Ground-state bootstrap of a loop of three Josephson junctions

Superconducting islands 1 and 2 and the ground, 0, are joined by the junctions 1–0 (two pairs at a time), 1–2 (flux phase π) and 2–0 (two pairs at a time). A junction of the default area, 1, has capacitance C and Josephson energy 2, in units of e²/2C. A further capacitance 0.5C joins 1–2. H = 4nᵀc⁻¹n + V, where c is the capacitance matrix in units of C, nⱼ = −i ∂/∂φⱼ counts Cooper pairs, with no cut-off, and
  V = −2 cos 2φ₁ + 2 cos(φ₁ − φ₂) − 2 cos 2φ₂.
Bound the ground energy E₀ on both sides.

Bounds are rounded outwards (lower ones down, upper ones up). Gaps and growth factors come from the printed numbers.

Here c = [2.5, −1.5; −1.5, 2.5], so the charging energy is 2.5n₁² + 3n₁n₂ + 2.5n₂². The ground state is invariant under (φ₁, φ₂) → (−φ₁, −φ₂), (φ₁, φ₂) → (φ₁ + π, φ₂ + π) and (φ₁, φ₂) → (φ₂, φ₁). For an angle θ, write i[H, θ] = 2κm with [θ, m] = i, and V′ = i[m, V]. The stationarity of m sin tθ is the recursion 2κt⟨m cos tθ m⟩ = ⟨V′ sin tθ⟩ − ½κt³⟨cos tθ⟩. For instance, at t = 1:
  θ = 2φ₁: κ = 10, m = 0.5n₁ + 0.3n₂, V′ = 2 sin 2φ₁ − 0.4 sin(φ₁ − φ₂) + 1.2 sin 2φ₂
    ⟨m cos θ m⟩ = 0.05 − 0.25⟨cos 2φ₁⟩ − 0.01⟨cos(φ₁ + φ₂)⟩ − 0.05⟨cos 4φ₁⟩ + 0.01⟨cos(3φ₁ − φ₂)⟩ − 0.03⟨cos(2φ₁ + 2φ₂)⟩ + 0.03⟨cos(2φ₁ − 2φ₂)⟩
  θ = φ₁ − φ₂: κ = 2, m = 0.5n₁ − 0.5n₂, V′ = 2 sin 2φ₁ − 2 sin(φ₁ − φ₂) − 2 sin 2φ₂
    ⟨m cos θ m⟩ = −0.25 + 0.5⟨cos(φ₁ + φ₂)⟩ − 0.25⟨cos(φ₁ − φ₂)⟩ − 0.25⟨cos(3φ₁ − φ₂)⟩ + 0.25⟨cos(2φ₁ − 2φ₂)⟩ − 0.25⟨cos(φ₁ − 3φ₂)⟩

For a real periodic F, H is the local energy ε = (H exp F)/exp F plus a positive form in the operators ∂ⱼ − ∂ⱼF. Take
  F = 0.17 cos 2φ₁ − 0.55 cos(φ₁ − φ₂) + 0.17 cos 2φ₂
  ∂₁F = −0.34 sin 2φ₁ + 0.55 sin(φ₁ − φ₂)
  ∂₂F = −0.55 sin(φ₁ − φ₂) − 0.34 sin 2φ₂
  ε = −0.5915 − 0.3 cos 2φ₁ + 0.374 cos(φ₁ + φ₂) + 0.9 cos(φ₁ − φ₂) − 0.3 cos 2φ₂ + 0.1445 cos 4φ₁ − 0.187 cos(3φ₁ − φ₂) + 0.1734 cos(2φ₁ + 2φ₂) + 0.1291 cos(2φ₁ − 2φ₂) − 0.187 cos(φ₁ − 3φ₂) + 0.1445 cos 4φ₂
A sum of squares proves ε ≥ −1.94, so E₀ ≥ −1.94. With more harmonics,
  F = 0.18 cos 2φ₁ − 0.02 cos(φ₁ + φ₂) − 0.8 cos(φ₁ − φ₂) + 0.18 cos 2φ₂ + 0.03 cos(3φ₁ − φ₂) + 0.03 cos(φ₁ − 3φ₂)
  ε = −0.98 − 0.104 cos 2φ₁ + 0.416 cos(φ₁ + φ₂) + 0.328 cos(φ₁ − φ₂) − 0.104 cos 2φ₂ + 0.1572 cos 4φ₁ − 0.0072 cos(3φ₁ + φ₂) + 0.192 cos(3φ₁ − φ₂) + 0.196 cos(2φ₁ + 2φ₂) + 0.4552 cos(2φ₁ − 2φ₂) − 0.0072 cos(φ₁ + 3φ₂) + 0.192 cos(φ₁ − 3φ₂) + 0.1572 cos 4φ₂ + 0.0648 cos(5φ₁ − φ₂) − 0.096 cos(4φ₁ − 2φ₂) − 0.0432 cos(3φ₁ − 3φ₂) − 0.096 cos(2φ₁ − 4φ₂) + 0.0648 cos(φ₁ − 5φ₂) + 0.0072 cos(6φ₁ − 2φ₂) + 0.0072 cos(2φ₁ − 6φ₂)
Now ε ≥ −1.66, so E₀ ≥ −1.66.

At level L, an operator O combines products of up to L of V's exponentials, and of up to L − 1 with one nⱼ. Every state has ⟨O†O⟩ ≥ 0, and the ground state is stationary and has ⟨O†[H, O]⟩ ≥ 0 too. The least and greatest ⟨H⟩ that they allow bound E₀, by exactly checked semidefinite duals. The gap is from the lower bound to the best trial energy, relative to the energy gained from V, −E₀ ≈ 1.27.

L | operators | lower, from ⟨O†O⟩ alone | lower | upper | gap | seconds
1 | 9 | −1.71 | −1.44 | none | 0.14 | 0.06
2 | 35 | −1.284 | −1.2701 | 2.61 | 0.0016 | 0.2
3 | 85 | −1.26835 | −1.26804620 | 2.40 | 3.8×10⁻⁷ | 1

Trial states give E₀ ≤ −0.51 (a product state) and E₀ ≤ −1.26804572 (all |nⱼ| ≤ 15). With constraints left out at level 2:

restriction | lower | distance from the best trial energy grows by
no exponential multiplies an nⱼ | −1.297 | ×14
only multiples of one term's angle | −1.283 | ×7.3
no product of two exponentials | −1.309 | ×20
no new operator uses 2φ₁ or 2φ₂ | −1.40 | ×64
no new operator uses φ₁ − φ₂ | −1.289 | ×10

The constraints bound other means too. The last two columns are uncertified.

mean of | certified at level 2, with ⟨H⟩ ≤ the trial energy | an optimum of ⟨O†O⟩ ≥ 0 at level 1 | product state
cos 2φ₁ | [0.245, 0.260] | 0.35 | 0.27
cos(φ₁ − φ₂) | [−0.686, −0.660] | −0.75 | −0.33
n₁² | [0.362, 0.391] | 0.39 | 0.25
n₁n₂ | [−0.278, −0.253] | −0.25 | 0 within 10⁻⁴

Second-order perturbation theory gives −1.400, which is provably too low.